Weighted Anderson clusters for the spin-3/2 Heisenberg chain with biquadratic and bicubic exchange

Each site n ∈ ℤ has a spin Sₙ of length 3/2 (ħ = 1), and

H = Σₙ [Sₙ·Sₙ₊₁ + 0.1 (Sₙ·Sₙ₊₁)² + 0.02 (Sₙ·Sₙ₊₁)³].

Bound the ground-state energy per site, e, by sharing each coupling among its copies in a finite cluster, equally and then optimally.

Gaps come from the printed, rounded bounds.

If the translates of K add up to H, then e is at least K's lowest level. All bounds are verified and rounded outwards. On S₁S₂, equal shares give

K = S₁·S₂ + (1/10) (S₁·S₂)² + (1/50) (S₁·S₂)³.

The sectors of K begin at −435/128 ≈ −3.398 for total spin 0 (1 multiplet), −7711/3200 ≈ −2.410 for 1 (1), −2247/3200 ≈ −0.702 for 2 (1) and 9549/3200 ≈ 2.984 for 3 (1). So e ≥ −435/128.

On S₁…S₅, equal shares give

K = (1/4) (S₁·S₂ + S₂·S₃ + S₃·S₄ + S₄·S₅) + (1/40) [(S₁·S₂)² + (S₂·S₃)² + (S₃·S₄)² + (S₄·S₅)²] + (1/200) [(S₁·S₂)³ + (S₂·S₃)³ + (S₃·S₄)³ + (S₄·S₅)³].

The lowest sectors of K begin at −2.414 for total spin ½ (20 multiplets), −2.614 for 3/2 (34), −2.215 for 5/2 (36) and −1.669 for 7/2 (30). So e ≥ −2.614.

The lowest multiplet has ⟨S₁·S₂⟩ = −3.12, ⟨S₂·S₃⟩ = −2.74, ⟨S₃·S₄⟩ = −2.74 and ⟨S₄·S₅⟩ = −3.12; ⟨(S₁·S₂)²⟩ = 10.33, ⟨(S₂·S₃)²⟩ = 8.67, ⟨(S₃·S₄)²⟩ = 8.67 and ⟨(S₄·S₅)²⟩ = 10.33; ⟨(S₁·S₂)³⟩ = −35.17, ⟨(S₂·S₃)³⟩ = −28.26, ⟨(S₃·S₄)³⟩ = −28.26 and ⟨(S₄·S₅)³⟩ = −35.17. To first order, moving part of a positive coupling to a copy with a higher mean raises the level, though the joint optimum need not follow this for every copy. Optimizing and rounding gives

K = 0.15 S₁·S₂ + 0.35 S₂·S₃ + 0.35 S₃·S₄ + 0.15 S₄·S₅ + 0.05 (S₂·S₃)² + 0.05 (S₃·S₄)² + 0.01 (S₂·S₃)³ + 0.01 (S₃·S₄)³.

The lowest sectors of K begin at −2.444 for total spin ½, −2.5861 for 3/2, −2.299 for 5/2 and −1.897 for 7/2. So e ≥ −2.587. This cluster's −2.586 in the table below uses the shares before rounding.

Matrix-product states of bond dimension χ give e ≤ −2.423 (χ = 2), −2.492 (χ = 4), −2.515 (χ = 8), −2.519 (χ = 16) and −2.520 (χ = 32 to 48). The table has each cluster's lower bound with equal shares, that level's total spin, and the bound with optimized shares. A gap is the distance to −2.520 as a fraction of that bound's depth below the infinite-temperature energy of 27/64.

cluster | states | equal shares | total spin | gap | optimized | gap | time
S₁S₂ | 16 | −435/128 | 0 | 30% | −435/128 | 30% | 0.01 s
S₁S₂S₃ | 64 | −4287/1600 | 3/2 | 5.4% | −4287/1600 | 5.4% | 0.01 s
S₁…S₄ | 256 | −2.736 | 0 | 7.3% | −2.680 | 5.4% | 0.04 s
S₁…S₅ | 1024 | −2.614 | 3/2 | 3.2% | −2.586 | 2.2% | 0.2 s
S₁…S₆ | 4096 | −2.634 | 0 | 3.9% | −2.586 | 2.2% | 2 s
S₁…S₇ | 16384 | −2.587 | 3/2 | 2.3% | −2.556 | 1.2% | 2 s

So −2.556 ≤ e ≤ −2.520. The lower bound comes from the row S₁…S₇, by a separate certificate that is not printed. Optimized, S₁…S₅ already beats the −2.587 of seven spins with equal shares. On S₁…S₆ optimizing gains 0.048. With the rest kept equal, reweighting Sₙ·Sₙ₊₁ alone recovers 99.6% of the unrounded gain; (Sₙ·Sₙ₊₁)² alone, 93%; (Sₙ·Sₙ₊₁)³ alone, 89% (separate gains need not add up).

On S₁…S₇, the rounded shares below, listed from left to right, prove e ≥ −2.558. This cluster's −2.556 in the table above uses the shares before rounding. At the optimum, some state of the lowest level gives all copies of a term one mean. The means are uncertified.

term | copies' means at equal shares | new shares | common mean at the optimum | trial state
Sₙ·Sₙ₊₁ | −3.15, −2.71, −2.84, −2.84, −2.71, −3.15 | 0.058, 0.185, 0.255, 0.255, 0.19, 0.057 | −2.866 | −2.828
(Sₙ·Sₙ₊₁)² | 10.45, 8.56, 9.05, 9.05, 8.56, 10.45 | 0.004, 0.019, 0.026, 0.026, 0.021, 0.004 | 9.153 | 8.978
(Sₙ·Sₙ₊₁)³ | −35.68, −27.83, −29.82, −29.82, −27.83, −35.68 | 0.001, 0.004, 0.005, 0.005, 0.003, 0.002 | −30.242 | −29.529

Periodic rings have the uncertified energies per site −2.5856 for 6 sites (below [−2.556, −2.520]), −2.3775 for 7 (above) and −2.5556 for 8 (inside).